Concavity in a coupling for atoms coupled to cavities on a star with five arms

The bonds ⟨ij⟩ are 1–2, 1–3, 1–4, 1–5, 1–6. N bosonic excitations hop by −Σ t(bᵢ†bⱼ + bⱼ†bᵢ). On sites 2, 3, 4, 5 and 6 a two-level atom holds at most one, at energy δ, and elsewhere a cavity holds any number, at energy 0. Bound the lowest eigenvalue E(δ) over the whole range given, and at its midpoint the ground-state mean O of dH/dδ, which is the number of excited atoms.
  (a) N = 3; t = 1; −4 ≤ δ ≤ −2
  (b) N = 3; t = 2; −2 ≤ δ ≤ 0
  (c) N = 3; t = 1; −6 ≤ δ ≤ 0
  (d) N = 3; t = 1; −7 ≤ δ ≤ −5

Bounds are rounded outwards (lower ones down, upper ones up). Percentages come from the rounded numbers as printed.

(a) Use the symmetric wavefunction ψ of the N positions, labelled by the sites' occupations. A hop from a site with n bosons then carries a factor n. No off-diagonal element is positive, so by Perron–Frobenius some ground state is nonnegative and has every symmetry. Up to the site permutations (2 3 4 5 6) and (2 3), the amplitudes (with their weights) are ψ₁ on 300000 (1), ψ₂ on 210000 (15), ψ₃ on 111000 (60), ψ₄ on 011100 (60). The weight w counts the configurations that share an amplitude, times N!/Π nᵢ!. H is symmetric for the squared norm Σ wψ², and ⟨H⟩ = Σ wψ(Hψ)/Σ wψ². On the amplitudes, H acts as
  (Hψ)₁ = −15ψ₂
  (Hψ)₂ = −ψ₁ + δψ₂ − 8ψ₃
  (Hψ)₃ = −2ψ₂ + 2δψ₃ − 3ψ₄
  (Hψ)₄ = −3ψ₃ + 3δψ₄

For any positive ψ, the lowest level is a weighted average of the entry-by-entry ratios Hψ/ψ, as the overlap of ψ with that nonnegative ground state shows. So the least ratio is a lower bound (Barta). Barta's bound at the two ends:
  at δ = −4, ψ = (36, 33, 37, 53) gives Hψ = (−495, −464, −521, −747) and E ≥ −747/53 ≥ −14.10
  at δ = −2, ψ = (58, 36, 26, 23) gives Hψ = (−540, −338, −245, −216) and E ≥ −245/26 ≥ −9.43
A minimum of linear functions is concave, so in between E lies above the chord through these bounds: E ≥ −4.76 + 2.335δ.

The trial state (12, 9, 8, 9) gives
  E ≤ [−1620 − 10260 − 21600 − 12960 + (1215 + 7680 + 14580)δ]/(144 + 1215 + 3840 + 4860) = (−46440 + 23475δ)/10059,
so −11.765 ≤ E(−3) ≤ −11.61. The midpoint's ground state is a trial state at both ends, so E(midpoint ± s) ≤ E(midpoint) ± sO. Thus (−9.43 + 11.61) ≤ O ≤ (−11.61 + 14.1), or 2.180 ≤ O ≤ 2.490. Numerically (uncertified) E(−3) ≈ −11.619 and O ≈ 2.359, so the range is 13% of |O|.

(b) Now
  (Hψ)₁ = −30ψ₂
  (Hψ)₂ = −2ψ₁ + δψ₂ − 16ψ₃
  (Hψ)₃ = −4ψ₂ + 2δψ₃ − 6ψ₄
  (Hψ)₄ = −6ψ₃ + 3δψ₄

Barta's bound at the two ends:
  at δ = −2, ψ = (32, 16, 9, 6) gives Hψ = (−480, −240, −136, −90) and E ≥ −136/9 ≥ −15.12
  at δ = 0, ψ = (45, 18, 8, 4) gives Hψ = (−540, −218, −96, −48) and E ≥ −109/9 ≥ −12.12
The chord gives E ≥ −12.12 + 1.5δ.

The trial state (9, 4, 2, 1) gives
  E ≤ [−1080 − 3000 − 2640 − 720 + (240 + 480 + 180)δ]/(81 + 240 + 240 + 60) = (−7440 + 900δ)/621,
so −13.620 ≤ E(−1) ≤ −13.42. The ends then give (−12.12 + 13.42) ≤ O ≤ (−13.42 + 15.12), or 1.300 ≤ O ≤ 1.700. Numerically E(−1) ≈ −13.452 and O ≈ 1.498, so the range is 27% of |O|.

(c) Now
  (Hψ)₁ = −15ψ₂
  (Hψ)₂ = −ψ₁ + δψ₂ − 8ψ₃
  (Hψ)₃ = −2ψ₂ + 2δψ₃ − 3ψ₄
  (Hψ)₄ = −3ψ₃ + 3δψ₄

Barta's bound at the two ends:
  at δ = −6, ψ = (11, 13, 20, 41) gives Hψ = (−195, −249, −389, −798) and E ≥ −798/41 ≥ −19.47
  at δ = 0, ψ = (45, 18, 8, 4) gives Hψ = (−270, −109, −48, −24) and E ≥ −109/18 ≥ −6.06
The chord gives E ≥ −6.06 + 2.235δ.

The trial state (12, 9, 8, 9) gives
  E ≤ [−1620 − 10260 − 21600 − 12960 + (1215 + 7680 + 14580)δ]/(144 + 1215 + 3840 + 4860) = (−46440 + 23475δ)/10059,
so −12.765 ≤ E(−3) ≤ −11.61. The ends then give (−6.06 + 11.61)/3 ≤ O ≤ (−11.61 + 19.47)/3, or 1.850 ≤ O ≤ 2.620. Numerically E(−3) ≈ −11.619 and O ≈ 2.359, so the range is 33% of |O|.

(d) Now
  (Hψ)₁ = −15ψ₂
  (Hψ)₂ = −ψ₁ + δψ₂ − 8ψ₃
  (Hψ)₃ = −2ψ₂ + 2δψ₃ − 3ψ₄
  (Hψ)₄ = −3ψ₃ + 3δψ₄

Barta's bound at the two ends:
  at δ = −7, ψ = (7, 9, 16, 38) gives Hψ = (−135, −198, −356, −846) and E ≥ −423/19 ≥ −22.27
  at δ = −5, ψ = (21, 23, 31, 54) gives Hψ = (−345, −384, −518, −903) and E ≥ −301/18 ≥ −16.73
The chord gives E ≥ −2.88 + 2.77δ.

The trial state (3, 4, 6, 12) gives
  E ≤ [−180 − 3060 − 15840 − 12960 + (240 + 4320 + 25920)δ]/(9 + 240 + 2160 + 8640) = (−32040 + 30480δ)/11049,
so −19.500 ≤ E(−6) ≤ −19.45. The ends then give (−16.73 + 19.45) ≤ O ≤ (−19.45 + 22.27), or 2.720 ≤ O ≤ 2.820. Numerically E(−6) ≈ −19.454 and O ≈ 2.774, so the range is 3.6% of |O|.